Free energy of edge covers on the square lattice

Each edge of the infinite square lattice is empty (0) or carries a bond (1). A vertex has Boltzmann weight 2 with one bond or two bonds in line; 3 with two bonds at a right angle; 1 with three bonds or four bonds; and is otherwise forbidden. Bound κ = lim Z^(1/N), where Z sums these weights on a rectangle of N vertices, with the outgoing edges free. The free energy per vertex is −kT ln κ.

Bounds are rounded outwards (lower ones down, upper ones up), and the gaps between them come from the printed numbers.

Let λₙ and μₙ be the growth factors of Z per row on an open strip and on a cylinder, with rows of n vertices. Building Z column by column instead uses a matrix S that is symmetric, because the weights are mirror symmetric. Rayleigh's principle for S, with half of a strip as trial vector, gives κ^(n−m) ≥ λₙ/λₘ for even m < n, and tr Sⁿ gives κⁿ ≤ μₙ for even n (Calkin–Wilf).

Each growth factor is the top eigenvalue of a transfer matrix T, in which a row stands for the n edges that lead to the next. Rows equivalent under spatial symmetry form one class. Entry (i, j) sums the weights of all rows of class j that can follow one of class i. Rows that are forbidden, or that nothing can follow, are left out.

With no vertices a row is one free edge, so λ₀ = 2.
Strip of 1, on 0, 1: T = [6 9; 9 5], so λ₁ = (11 + 5√13)/2 ≈ 14.514.
Strip of 2, on 00, 01, 11: T = [20 52 41; 26 55 23; 41 46 13] has the characteristic factor x³ − 88x² − 2016x + 18819, so λ₂ ≈ 105.43.
Cylinder of 2, joined both ways round, on 00, 01, 11: T = [12 28 23; 14 29 11; 23 22 7] has the characteristic factor x³ − 48x² − 528x + 4385, so μ₂ ≈ 56.027.
Strip of 3, on 000, 001, 010, 011, 101, 111: T = [64 176 72 240 112 186; 88 160 120 254 60 104; 72 240 40 128 186 106; 120 254 64 142 104 60; 112 120 186 208 32 58; 186 208 106 120 58 34] maps (58, 54, 53, 52, 50, 50) to (44412, 41512, 40512, 39652, 38150, 38478), so 39652/52 ≤ λ₃ ≤ 38478/50. Numerically, λ₃ ≈ 765.71.
Cylinder of 3, on 000, 001, 011, 111: T = [32 120 168 90; 40 136 154 54; 56 154 124 30; 90 162 90 18] maps (50, 47, 45, 45) to (18850, 17752, 16968, 16974), so 18850/50 ≤ μ₃ ≤ 17752/47. Numerically, μ₃ ≈ 377.32.
Strip of 4, on 0000, 0001, 0010, 0011, 0101, 0110, 0111, 1001, 1011, 1111: T = [208 560 496 808 616 356 1084 388 1036 845; 280 540 712 746 682 542 1147 212 572 473; 248 712 492 762 714 188 604 518 1119 479; 404 746 762 969 576 314 657 294 627 271; 308 682 714 576 937 290 641 278 619 267; 356 1084 376 628 580 100 332 845 958 277; 542 1147 604 657 641 166 371 473 538 157; 388 424 1036 588 556 845 946 116 316 265; 518 572 1119 627 619 479 538 158 347 151; 845 946 958 542 534 277 314 265 302 89] maps (40, 37, 37, 36, 34, 35, 34, 35, 33, 33) to (222393, 207441, 204156, 199676, 187478, 195706, 189827, 194584, 183926, 184465), so 187478/34 ≤ λ₄ ≤ 207441/37. Numerically, λ₄ ≈ 5561.4.
Cylinder of 4, on 0000, 0001, 0011, 0101, 0111, 1111: T = [112 544 816 280 1064 431; 136 620 748 342 861 239; 204 748 799 276 642 139; 140 684 552 475 626 135; 266 861 642 313 455 79; 431 956 556 270 316 47] maps (59, 54, 52, 48, 49, 49) to (165111, 150716, 145493, 133989, 136762, 136712), so 136712/49 ≤ μ₄ ≤ 165111/59. Numerically, μ₄ ≈ 2793.4.

Each eigenvalue lies between a Rayleigh quotient and the largest ratio (Tv)ᵢ/vᵢ of a positive vector (Collatz–Wielandt), and what follows uses those enclosures unrounded, or the exact values. The table skips some odd n, takes the best m, and gives the least gap so far in ln κ over the estimated entropy, Δ ≈ 1.23 per vertex.
n | m | κ ≥ | κ ≤ | gap/Δ | time
1 | 0 | 7.2569 | – | – | <0.01 s
2 | 0 | 7.2604 | 7.4852 | 2.5% | <0.01 s
3 | 2 | 7.2627 | – | 2.5% | <0.01 s
4 | 2 | 7.2629 | 7.2700 | 0.079% | <0.01 s
5 | 4 | 7.2630 | – | 0.078% | <0.01 s
6 | 4 | 7.26301 | 7.26332 | 0.0035% | <0.01 s
8 | 6 | 7.263023 | 7.263039 | 0.00018% | <0.01 s
10 | 8 | 7.26302392 | 7.26302471 | 8.8×10⁻⁶% | 0.02 s
12 | 10 | 7.263023939 | 7.263023983 | 4.9×10⁻⁷% | 0.06 s

Parity matters here: λ₂/λ₁ = 7.26400 exceeds κ and μ₃^(1/3) = 7.226 is below κ. The trial vector may also weight the states 0, 1 along each side of the strip: (20, 19) lifts √(λ₂/λ₀) from 7.26046 to 7.26238, and (20, 19) lifts √(λ₄/λ₂) from 7.2629243 to 7.2630190.

Altogether 1.9827962626 ≤ ln κ ≤ 1.9827962687. With all weights raised to the powers 1 ∓ 0.0002, μ₁₂ gives κ ≤ 7.261937547 and κ ≤ 7.264110627. As ln κ is convex in that power, chords to κ ≥ 7.263023939 bound its slope, the mean log weight per vertex: 0.747948 ≤ ⟨ln w⟩ ≤ 0.748041. So the entropy has 1.234755 ≤ ln κ − ⟨ln w⟩ ≤ 1.234849.